²⁰²Pb in the i13/2–p3/2–f5/2–p1/2 shell model with pairing and quadrupole forces

²⁰²Pb is modelled as 20 neutrons outside an inert ¹⁸²Pb core, in the finite basis of the orbits 0i13/2, 2p3/2, 1f5/2 and 2p1/2 at ε = 0, 0.7, 1 and 1.6 MeV. They interact only through pairing of time-reversed states, with G = 0.12 MeV (so that a J = 0 pair in one orbit gains (j + ½)G), and the force −0.006 MeV·(r₁r₂/b²)² P₂(cos θ₁₂) between distinct nucleons, for oscillator orbitals of length b. Bound the ground-state energy E, the lowest of 13,130 levels.

Bounds are rounded outwards (lower ones down, upper ones up). Gaps come from the printed numbers.

Some diagonal elements of the interaction V, in MeV:
p3/2–p3/2, J = 0, 2: −0.29, 0.03
p3/2–f5/2, J = 1…4: −0.04, −0.002, 0.04, −0.01
p3/2–p1/2, J = 1, 2: 0.05, 0.01
f5/2–f5/2, J = 0, 2, 4: −0.42, −0.01, 0.03
f5/2–p1/2, J = 2, 3: −0.01, 0.04
p1/2–p1/2, J = 0: −0.12
Between J = 0 pairs in i13/2, p3/2, f5/2, p1/2, V ≈ [−0.92, −0.45, −0.55, −0.32; −0.45, −0.29, −0.31, −0.24; −0.55, −0.31, −0.42, −0.28; −0.32, −0.24, −0.28, −0.12].

Average over all determinants of (i13/2)¹⁴ (p3/2)⁴ (f5/2)². Pair counts times means of the unrounded V are 91·(−0.0028) for i13/2–i13/2, 6·(−0.0231) for p3/2–p3/2, 8·0.0031 for p3/2–f5/2 and 1·(−0.0124) for f5/2–f5/2, with a mean of 0 for the other 84 pairs. With Σε = 4.8, this centroid gives E ≤ 4.42.

H is the sum over 190 pairs of V + (ε₁ + ε₂)/19, whose lowest eigenvalues are at least −1.620 (J = 0⁺), −0.069 (J = 2⁺), −0.057 (J = 0⁺), −0.037 (J = 4⁺), −0.010 (J = 5⁻), −0.005 (J = 12⁺), 0.001 (J = 4⁻) and 0.001 (J = 6⁺). So E ≥ 190·(−1.620) ≥ −307.80. By Yang's bound one pair state holds at most 20·8/(2·26) = 40/13 pairs, so filling the multiplets gives E ≥ (40/13)·(−1.620) + (200/13)·(−0.069) + (40/13)·(−0.057) + (360/13)·(−0.037) + (440/13)·(−0.010) + (1000/13)·(−0.005) + (360/13)·0.001 + (30/13)·0.001 ≥ −7.94.

Minimizing ⟨H⟩ over two-body density matrices that obey necessary conditions gives a lower bound. Coupled to good angular momentum, the matrix has 67 entries. D, Q and G require ⟨O†O⟩ ≥ 0 for O = aa, a†a† and a†a, and T1 and T2 require ⟨O†O + OO†⟩ ≥ 0 for a†a†a† and a†a†a, in blocks labelled by the rank and parity of O. Where a row's optimum clearly violates a block not yet imposed, one is named.
conditions | blocks, largest size | E ≥ | gap | violated eigenvalue | time
D | 15, 6 | −307.636 | 21768% | G(1⁺): −14 | 20 ms
DQ | 30, 6 | −16.608 | 1374% | G(1⁺): −2.0 | 40 ms
DG | 35, 9 | 2.645 | 24% | Q(2⁺): −0.27 | 60 ms
DQG | 50, 9 | 2.911 | 5.7% | T2(1/2⁻): −0.058 | 60 ms
+T1 | 80, 16 | 2.911 | 5.7% | T2(1/2⁻): −0.059 | 0.1 s
+T2 | 115, 50 | 2.978 | 1.1% | – | 1 s
From above, Hartree–Fock (0.2 s) gives 4.275, seniority 0 (15 states, 10 ms) gives 3.005 and diagonalization in the better parity sector (6,644 states, 1 s) gives 2.993. So 2.978 ≤ E ≤ 2.993 MeV, with the lower bound from the +T2 row, whose own certificate isn't printed. Gaps to that upper bound are shares of 1.427 MeV, the trial state's gain below the centroid.

In the trial state, the DQG certificate's squares make up its gap of 0.082 MeV (Q 61%, G 32%, D 7%). Of its 20 G blocks, these matter most. Listed, from unrounded values, are the lowest eigenvalue at the DQ optimum, the MeV lost if the block is dropped, its squares' value in the trial state, and the main transitions in its leading square.
block | eigenvalue | loss | value | transitions
(1⁺) | −2.00 | 0.58 | 0.004 | 82% i13/2→i13/2, 12% f5/2→f5/2, 5% p3/2→p3/2
(3⁺) | −1.51 | 0.19 | 0.003 | 99% i13/2→i13/2
(2⁺) | −1.51 | 0.0063 | 0.01 | 61% p1/2→f5/2, 24% p1/2→p3/2, 8% f5/2→p1/2

The orbits' occupations (uncertified), and the number of pairs in the fullest J = 0 state, with I the total spin:
optimum | i13/2 | p3/2 | f5/2 | p1/2 | pairs | ⟨I²⟩
DQ | 11.73 | 3.00 | 4.27 | 1.00 | 15.46 | −521.7
DQG | 13.28 | 3.13 | 3.25 | 0.34 | 2.30 | 0.0
+T1 | 13.28 | 3.14 | 3.25 | 0.34 | 2.30 | 0.0
+T2 | 13.29 | 3.13 | 3.28 | 0.30 | 2.27 | 0.1
Hartree–Fock | 14.00 | 3.96 | 2.04 | 0.002 | 1.00 | 5.1
seniority 0 | 13.30 | 3.15 | 3.26 | 0.29 | 2.27 | 0
diagonalization | 13.30 | 3.15 | 3.26 | 0.29 | 2.27 | 0

Neighbouring nuclei, with the same H, have these two lower bounds and upper bound:
nucleus | DQG | +T2 | E ≤
²⁰⁰Pb | 0.89 | 1.02 | 1.06
²⁰¹Pb | 1.85 | 1.95 | 2.60
²⁰²Pb | 2.91 | 2.97 | 3.00
²⁰³Pb | 4.06 | 4.10 | 4.68
²⁰⁴Pb | 5.30 | 5.32 | 5.34
Removing a neutron from ²⁰²Pb changes E by −1.05 to −0.37 MeV. E(²⁰¹Pb) + E(²⁰³Pb) − 2E(²⁰²Pb) is between 0.05 and 1.34, so ²⁰²Pb lies below its neighbours' mean.